The vorticity at which a superconducting ring nucleates in a non-uniform field

The linearized Ginzburg–Landau operator H = (−i∇ − A)² acts on the continuum ring 2/3 < r < 1, with ∂ψ/∂r = 0 at r = 2/3 and ∂ψ/∂r = 0 at r = 1. The field is B = 4r², in the hole too, plus a line of 0.5 flux quanta at the centre, so A_φ = 0.5/r + r³. Which angular factor e^(imφ) has the lowest level E, and what is E?

Bounds, including those on the potential, are rounded outwards (lower ones down, upper ones up). Gaps come from the printed numbers.

The enclosed flux is Φ = 0.5 + r⁴ quanta, and sector m has the potential (m − Φ)²/r². Since 113/162 ≤ Φ ≤ 1.5, any m < 0 or m > 2 has a higher potential everywhere than the nearer of those two, and can't be lowest. Put r = 2/3 + (1/3)x and call the radial function f(x). For f > 0 obeying the boundary conditions, a sector's lowest level lies within the range of Hf/f (Barta). When its numerator and denominator are expanded in x^j(1 − x)^(n − j), with n the larger degree, Hf/f is a weighted mean of the ratios of their coefficients. Numerical solutions suggest separating the sectors at 0.9.

The potential alone exceeds 1 for m = 0.

m = 1: Hf = [−(104976 + 104976x + 26244x²)f″ − (52488 + 26244x)f′ + (2401 − 6272x − 608x² + 4576x³ + 4156x⁴ + 1792x⁵ + 448x⁶ + 64x⁷ + 4x⁸)f]/(11664 + 11664x + 2916x²), with f′(1) = 0 and f′(0) = 0.
  f = 1, f′ = 0,
  Hf/f = (2401 − 6272x − 608x² + 4576x³ + 4156x⁴ + 1792x⁵ + 448x⁶ + 64x⁷ + 4x⁸)/(11664 + 11664x + 2916x²).
The ratios are 2401/11664 ≈ 0.21, 12936/104976 ≈ 0.12, 22716/411156 ≈ 0.06, 3672/915624 ≈ 0.004, −33534/1268460 ≈ −0.03, −33048/1119744 ≈ −0.03, 2916/615276 ≈ 0.005, 17496/192456 ≈ 0.09, 6561/26244 ≈ 0.25, all below 0.9.

m = 2: Hf = [−(104976 + 104976x + 26244x²)f″ − (52488 + 26244x)f′ + (44521 − 27008x − 16160x² − 608x³ + 3508x⁴ + 1792x⁵ + 448x⁶ + 64x⁷ + 4x⁸)f]/(11664 + 11664x + 2916x²).
  f = 25 + 3x² − 2x³, f′ = 6x − 6x²,
  Hf/f = (483169 − 360272x + 989275x² + 287126x³ + 93236x⁴ + 75296x⁵ + 22940x⁶ − 40x⁷ − 2140x⁸ − 704x⁹ − 116x¹⁰ − 8x¹¹)/(291600 + 291600x + 107892x² + 11664x³ − 14580x⁴ − 5832x⁵).
The ratios are 483169/291600 ≈ 1.66, 4954587/3499200 ≈ 1.42, 23960850/19061892 ≈ 1.26, 72701246/62218692 ≈ 1.17, 154217274/135182844 ≈ 1.14, 239433534/205236828 ≈ 1.17, 275595912/222108804 ≈ 1.24, 233043480/171277092 ≈ 1.36, 140664681/92195172 ≈ 1.53, 57324915/32977044 ≈ 1.74, 14123646/7050888 ≈ 2.00, 1587762/682344 ≈ 2.33, all above 0.9.

So the ground state has m = 1. Polynomials fitted to flatten Hf/f about the numerical energies, checked exactly, for it and for m = 0, which lies about 1.44 higher:
degree | E ≥ | E ≤ | m = 0 level ≥ | ≤ | E's gap/splitting | seconds
3 | 0.00 | 0.24 | 1.44 | 1.68 | 0.17 | 0.01
4 | 0.067 | 0.084 | 1.508 | 1.530 | 0.012 | 0.01
6 | 0.07505 | 0.07521 | 1.51833 | 1.51844 | 1.1e-4 | 0.01
8 | 0.0751241 | 0.0751268 | 1.51838598 | 1.51838660 | 1.9e-6 | 0.03

The candidate sectors' lowest levels are about 1.518 (m = 0), 0.075 (m = 1) and 1.539 (m = 2). The commutator bound H ≥ B would claim 16/9, which is false here: it omits a boundary term.

The lowest sector as B is scaled, with the flux line fixed:
factor | m | lower | upper
0.3 | 1 | 0.1870 | 0.1871
0.55 | 1 | 0.0984 | 0.0985
0.85 | 1 | 0.0634 | 0.0635
1 | 1 | 0.0751 | 0.0752
1.1 | 1 | 0.0936 | 0.0937
So E is lower at factor 0.55 than at 0.3, although the field is stronger.